Effective mass along ∇x from the ground state's density, in a body-centred cubic lattice with space group I4̄3m

In the infinite continuum, H = −∇² + (∇²√ρ)/√ρ has ground state √ρ, where

ρ = 1 + 0.06 C₁ − 0.5 C₂
C₁ = cos(x + y) + cos(x − y) + cyclic
C₂ = sin 2x sin y sin z + cyclic

For small k along ∇x the lowest band is φ|k|². Bound φ = m/m*, which is also a mean-field condensate's superfluid fraction at this density. “+ cyclic” adds the two images, under x → y → z → x, of all the terms before it in its sum.

Bounds are rounded outwards (lower ones down, upper ones up). Percentages come from the printed numbers.

For periodic u, the state √ρ exp(iκ(x + u)) has energy κ²J, where J = ⟨ρ|∇(x + u)|²⟩ is a mean over the cell. The best u is exact to order κ², so φ = min J. Subdividing the cell proves 0.1 ≤ ρ ≤ 2.08, so φ ≥ 0.1. By Cauchy–Schwarz, any conserved current also gives a lower bound. A uniform one gives φ ≥ 1/⟨1/ρ⟩ ≥ 0.86, and straight streamlines (Leggett) the mean of each line's harmonic mean, φ ≥ 0.88. At fixed x, ρ averages to 1, so no u(x) improves on φ ≤ 1.

Any u has a residual r = ∇·ρ∇(x + u), and correcting it would lower J by exactly ⟨r (−∇·ρ∇)⁻¹ r⟩. Replacing ρ there by its extremes puts the minimum between J − R/0.1 and J − R/2.08, where R = ⟨r (−∇²)⁻¹ r⟩. These 27 waves are needed, with −∇²f = tf:

wave | t | mean square
f₁ = sin x cos y + sin x cos z | 2 | 1/2
f₂ = cos 2x sin y sin z | 6 | 1/8
f₃ = cos x sin 2y sin z + cos x sin y sin 2z | 6 | 1/4
f₄ = sin y sin z | 2 | 1/4
f₅ = sin 2x | 4 | 1/2
f₆ = sin 2x cos y cos z | 6 | 1/8
f₇ = sin x cos 2y cos z + sin x cos y cos 2z | 6 | 1/4
f₈ = sin 2x cos 2y + sin 2x cos 2z | 8 | 1/2
f₉ = sin 2y sin 2z | 8 | 1/4
f₁₀ = sin 3x cos y + sin 3x cos z | 10 | 1/2
f₁₁ = sin x cos 3y + sin x cos 3z | 10 | 1/2
f₁₂ = sin 3y sin z + sin y sin 3z | 10 | 1/2
f₁₃ = cos 2x sin 2y sin 2z | 12 | 1/8
f₁₄ = cos 3x sin 2y sin z + cos 3x sin y sin 2z | 14 | 1/4
f₁₅ = sin 3x cos 2y cos z + sin 3x cos y cos 2z | 14 | 1/4
f₁₆ = cos 2x sin 3y sin z + cos 2x sin y sin 3z | 14 | 1/4
f₁₇ = sin 2x cos 3y cos z + sin 2x cos y cos 3z | 14 | 1/4
f₁₈ = cos x sin 3y sin 2z + cos x sin 2y sin 3z | 14 | 1/4
f₁₉ = sin x cos 3y cos 2z + sin x cos 2y cos 3z | 14 | 1/4
f₂₀ = sin 4x | 16 | 1/2
f₂₁ = sin 3x cos 3y + sin 3x cos 3z | 18 | 1/2
f₂₂ = sin 4x cos 2y + sin 4x cos 2z | 20 | 1/2
f₂₃ = sin 2x cos 4y + sin 2x cos 4z | 20 | 1/2
f₂₄ = sin 3x cos 3y cos 2z + sin 3x cos 2y cos 3z | 22 | 1/4
f₂₅ = sin 2x cos 3y cos 3z | 22 | 1/8
f₂₆ = sin 4x cos 2y cos 2z | 24 | 1/8
f₂₇ = sin 2x cos 4y cos 2z + sin 2x cos 2y cos 4z | 24 | 1/4

∇x·∇C₁ = −2 f₁ and ∇x·∇C₂ = 2 f₂ + f₃. So u = 0 has r = −0.12 f₁ − f₂ − 0.5 f₃ and R = 0.12²×(1/2)/2 + 1²×(1/8)/6 + 0.5²×(1/4)/6 ≈ 0.03485, giving 0.651 ≤ φ ≤ 0.984, which gains nothing from below. Next vary u in f₁, f₂ and f₃.

−∇·(C₁∇f₁) = f₁ + 2 f₅ + 6 f₆ + 3 f₇ + 2 f₈
−∇·(C₂∇f₁) = −(1/2) f₂ + (1/4) f₃ − (1/2) f₄ + f₉ + (3/4) f₁₂ − 2 f₁₃ − (5/4) f₁₄ − (5/4) f₁₆
−∇·(C₁∇f₂) = (5/2) f₃ + 4 f₁₃ + (9/2) f₁₄
−∇·(C₂∇f₂) = −(1/8) f₁ + (3/8) f₇ + (5/8) f₁₀ + (5/8) f₁₁ − (7/8) f₁₅ − (7/8) f₁₉ + f₂₀ − (9/8) f₂₁ − (5/4) f₂₂ + (11/8) f₂₄ + (3/2) f₂₆
−∇·(C₁∇f₃) = 5 f₂ + (5/2) f₃ + 3 f₄ + 6 f₉ + (7/2) f₁₂ + 8 f₁₃ + (9/2) f₁₆ + (9/2) f₁₈
−∇·(C₂∇f₃) = (1/8) f₁ + (1/2) f₅ + (3/4) f₆ − (3/8) f₇ − (1/2) f₈ + (5/8) f₁₀ − (5/8) f₁₁ − (7/8) f₁₅ − (7/4) f₁₇ + (7/8) f₁₉ − (9/8) f₂₁ − (5/4) f₂₃ + (11/8) f₂₄ + (11/4) f₂₅ + (3/2) f₂₇

With coefficients c₁, c₂ and c₃, J = 1 + 0.12 c₁ + 0.25 c₂ + 0.25 c₃ + 1.03 c₁² + 0.0625 c₁c₂ − 0.0625 c₁c₃ + 0.75 c₂² + 0.075 c₂c₃ + 1.5375 c₃². Near its minimum, u = −0.06 f₁ − 0.16 f₂ − 0.08 f₃ has J ≈ 0.9668 and
r = 0.0086 f₁ − 0.001 f₂ + 0.0085 f₃ + 0.0294 f₄ − 0.0128 f₅ − 0.0084 f₆ − 0.0042 f₇ + 0.0272 f₈ − 0.0012 f₉ − 0.075 f₁₀ − 0.025 f₁₁ − 0.0057 f₁₂ + 0.1368 f₁₃ + 0.0807 f₁₄ + 0.105 f₁₅ + 0.0591 f₁₆ + 0.07 f₁₇ + 0.0216 f₁₈ + 0.035 f₁₉ − 0.08 f₂₀ + 0.135 f₂₁ + 0.1 f₂₂ + 0.05 f₂₃ − 0.165 f₂₄ − 0.11 f₂₅ − 0.12 f₂₆ − 0.06 f₂₇.
Then R ≈ 0.00271 (its largest parts being 19% from f₂₁, 11% from f₂₄ and 10% from f₁₀), so 0.939 ≤ φ ≤ 0.966. The best u has the symmetry of ∇x·∇ρ, and all such waves up to a cutoff give:

symmetrized waves in u | J ≤ | φ ≥ | φ ≤ | width/(1 − φ) | time
7 with t ≤ 6 | 0.967 | 0.941 | 0.966 | 69% | 0.6 ms
20 with t ≤ 14 | 0.966 | 0.949 | 0.965 | 44% | 0.7 ms
47 with t ≤ 26 | 0.9641 | 0.9612 | 0.9639 | 7.4% | 0.8 ms
109 with t ≤ 50 | 0.96368 | 0.96316 | 0.96366 | 1.4% | 1 ms
242 with t ≤ 88 | 0.963611 | 0.963516 | 0.963606 | 0.25% | 4 ms
541 with t ≤ 152 | 0.963596 | 0.963584 | 0.963595 | 0.030% | 13 ms

So 1.037780 ≤ m*/m ≤ 1.037793. Second order in ρ − 1 gives 1 − 0.03485, which is provably too high, by about 4.3% of 1 − φ.

Changing the modulation gives:

ρ | second order | certified φ
1 + 0.03 C₁ − 0.25 C₂ | 0.9913 | [0.9913, 0.9914]
1 − 0.03 C₁ + 0.25 C₂ | 0.9913 | [0.9908, 0.9909]
1 + 0.06 C₁ | 0.9964 | [0.9964, 0.9965]